Anticommuting sets for the transverse-field Ising model on an infinite chain of corner-sharing squares

Each site has a spin ½ with Pauli matrices X, Y, Z, and a string is a product of these. H is the sum of h over all shifts of the site numbers by multiples of 3. Enclose the ground-state energy per cell, e₀, for
  (a) h = Z₁Z₂ + Z₁Z₃ − 2Z₂Z₄ − 2Z₃Z₄ − 4X₁ − 3X₂ − 3X₃
  (b) h = Z₁Z₂ + Z₁Z₃ − 3Z₂Z₄ − 3Z₃Z₄ − 2X₁ − 2X₂ − 2X₃
  (c) h = −2Z₁Z₂ − 2Z₁Z₃ + 3Z₂Z₄ + 2Z₃Z₄ − X₁ − X₂ − 5X₃

Bounds are rounded outwards (lower ones down, upper ones up). Percentages come from the rounded numbers as printed.

(a) Giving each term its own lowest eigenvalue, e₀ ≥ −16. After averaging the state over shifts, a string and its shifts have the same mean. These terms anticommute:
  Z₁Z₂ with X₁, X₂
  Z₁Z₃ with X₁, X₃
  Z₂Z₄ with X₂, X₄
  Z₃Z₄ with X₃, X₄
A sum Σ aP of mutually anticommuting strings squares to Σ a², so it is at least −√(Σ a²). Splitting the terms into such groups,
  −3X₂ + Z₁Z₂ ≥ −√(9 + 1) = −√10
  −3X₃ − 2Z₃Z₄ ≥ −√(9 + 4) = −√13
  −4X₄ − 2Z₂Z₄ ≥ −√(16 + 4) = −2√5
  Z₁Z₃ ≥ −1
and e₀ ≥ −1 − 2√5 − √10 − √13 ≥ −12.2400.

Putting a = ⟨P⟩ gives Σ⟨P⟩² ≤ 1 on any such set. These inequalities can be added with weights, even where the sets overlap. The weighted sets
  3 × {Z₁Z₂, X₁}
  3 × {Z₁Z₃, X₁}
  6 × {Z₂Z₄, X₂}
  1 × {Z₂Z₄, X₄}
  6 × {Z₃Z₄, X₃}
  1 × {Z₃Z₄, X₄}
add up to 3⟨Z₁Z₂⟩² + 3⟨Z₁Z₃⟩² + 7⟨Z₂Z₄⟩² + 7⟨Z₃Z₄⟩² + 8⟨X₁⟩² + 6⟨X₂⟩² + 6⟨X₃⟩² ≤ 20. By Cauchy–Schwarz, with each squared coupling divided by its coefficient in that sum,
  ⟨h⟩² ≤ 20·(1/3 + 1/3 + 4/7 + 4/7 + 16/8 + 9/6 + 9/6) = 2860/21,
so e₀ ≥ −11.6701.

For an upper bound, take the state (unnormalized, with Z = 1 on ↑), repeated every three sites:
  7|↑↑↑⟩ + 4|↑↑↓⟩ + 5|↑↓↑⟩ + 5|↑↓↓⟩ + 5|↓↑↑⟩ + 5|↓↑↓⟩ + 4|↓↓↑⟩ + 7|↓↓↓⟩ on sites 2, 3 and 4, with ⟨X₂⟩ = ⟨X₃⟩ = 22/23, ⟨Z₂⟩ = ⟨Z₃⟩ = ⟨Z₄⟩ = 0, ⟨X₄⟩ = 106/115, ⟨Z₂Z₄⟩ = ⟨Z₃Z₄⟩ = 33/115
A term's mean is the product of its parts' means in the blocks. This gives ⟨h⟩ = −2·(33/115) − 2·(33/115) − 4·(106/115) − 3·(22/23) − 3·(22/23) = −1216/115 ≤ −10.5739.

Hence −11.6701 ≤ e₀ ≤ −10.5739, a gap of 10% of the trial energy's depth below the spectrum's mean (at 0). A ring of 12 sites gives −10.778 (uncertified).

(b) Term by term, e₀ ≥ −14. Grouping the terms,
  −2X₁ + Z₁Z₂ ≥ −√(4 + 1) = −√5
  −2X₂ − 3Z₂Z₄ ≥ −√(4 + 9) = −√13
  −2X₃ − 3Z₃Z₄ ≥ −√(4 + 9) = −√13
  Z₁Z₃ ≥ −1
and e₀ ≥ −1 − √5 − 2√13 ≥ −10.4472.

The weighted sets
  3 × {Z₁Z₂, X₁}
  3 × {Z₁Z₃, X₁}
  8 × {Z₂Z₄, X₂}
  1 × {Z₂Z₄, X₄}
  8 × {Z₃Z₄, X₃}
  1 × {Z₃Z₄, X₄}
add up to 3⟨Z₁Z₂⟩² + 3⟨Z₁Z₃⟩² + 9⟨Z₂Z₄⟩² + 9⟨Z₃Z₄⟩² + 8⟨X₁⟩² + 8⟨X₂⟩² + 8⟨X₃⟩² ≤ 24. By Cauchy–Schwarz,
  ⟨h⟩² ≤ 24·(1/3 + 1/3 + 9/9 + 9/9 + 4/8 + 4/8 + 4/8) = 100,
so e₀ ≥ −10.

For an upper bound, take these blocks side by side, repeated every six sites:
  |↑⟩ + 4|↓⟩ on site 2, with ⟨X₂⟩ = 8/17, ⟨Z₂⟩ = −15/17
  2|↑↓⟩ + |↓↑⟩ + 7|↓↓⟩ on sites 3 and 4, with ⟨X₃⟩ = 14/27, ⟨Z₃⟩ = −23/27, ⟨X₄⟩ = 7/27, ⟨Z₄⟩ = −26/27, ⟨Z₃Z₄⟩ = 22/27
  7|↑↑⟩ + |↑↓⟩ + 2|↓↑⟩ on sites 5 and 7, with ⟨X₅⟩ = 14/27, ⟨Z₅⟩ = 23/27, ⟨X₇⟩ = 7/27, ⟨Z₇⟩ = 26/27, ⟨Z₅Z₇⟩ = 22/27
  4|↑⟩ + |↓⟩ on site 6, with ⟨X₆⟩ = 8/17, ⟨Z₆⟩ = 15/17
The terms of h and of its shift by 3 give e₀ ≤ [(26/27)·(−15/17) + (26/27)·(−23/27) − 3·(−15/17)·(−26/27) − 3·(22/27) − 2·(7/27) − 2·(8/17) − 2·(14/27) + (−26/27)·(23/27) + (−26/27)·(15/17) − 3·(22/27) − 3·(15/17)·(26/27) − 2·(7/27) − 2·(14/27) − 2·(8/17)]/2 ≤ −9.1601.

Hence −10 ≤ e₀ ≤ −9.1601, a gap of 9.2% of the trial energy's depth below the spectrum's mean (at 0). A ring of 12 sites gives −9.252.

(c) Term by term, e₀ ≥ −16. Grouping the terms,
  −X₁ − 2Z₁Z₂ ≥ −√(1 + 4) = −√5
  −X₂ + 3Z₂Z₄ ≥ −√(1 + 9) = −√10
  −5X₃ − 2Z₁Z₃ ≥ −√(25 + 4) = −√29
  2Z₃Z₄ ≥ −2
and e₀ ≥ −2 − √5 − √10 − √29 ≥ −12.7836.

The weighted sets
  4 × {Z₁Z₂, X₁}
  6 × {Z₁Z₃, X₃}
  5 × {Z₂Z₄, X₂}
  1 × {Z₂Z₄, X₄}
  6 × {Z₃Z₄, X₃}
add up to 4⟨Z₁Z₂⟩² + 6⟨Z₁Z₃⟩² + 6⟨Z₂Z₄⟩² + 6⟨Z₃Z₄⟩² + 5⟨X₁⟩² + 5⟨X₂⟩² + 12⟨X₃⟩² ≤ 22. By Cauchy–Schwarz,
  ⟨h⟩² ≤ 22·(4/4 + 4/6 + 9/6 + 4/6 + 1/5 + 1/5 + 25/12) = 4169/30,
so e₀ ≥ −11.7885.

For an upper bound, start from the uniform mixture with Z₁Z₂ = X₃ = 1, Z₂Z₄ = −1, repeated every three sites. With c = cos θ and s = sin θ, U = exp(iθG/2) has U†PU = cP + i·sPG if P anticommutes with G. Apply U, with all its repeats, in turn for
  G = Z₁Y₃, c₁ = 4/5, s₁ = 3/5
  G = Y₂Z₄, c₂ = 40/41, s₂ = 9/41
Only products of the fixed strings have nonzero means in the starting state, so ⟨Z₁Z₂⟩ = c₂ = 40/41, ⟨Z₁Z₃⟩ = s₁ = 3/5, ⟨Z₂Z₄⟩ = −c₂ = −40/41, ⟨Z₃Z₄⟩ = −s₁ = −3/5, ⟨X₁⟩ = 0, ⟨X₂⟩ = s₂ = 9/41, ⟨X₃⟩ = c₁ = 4/5. This gives ⟨h⟩ = −2·(40/41) − 2·(3/5) + 3·(−40/41) + 2·(−3/5) − 9/41 − 5·(4/5) = −2357/205 ≤ −11.4975.

Hence −11.7885 ≤ e₀ ≤ −11.4975, a gap of 2.5% of the trial energy's depth below the spectrum's mean (at 0). A ring of 12 sites gives −11.575.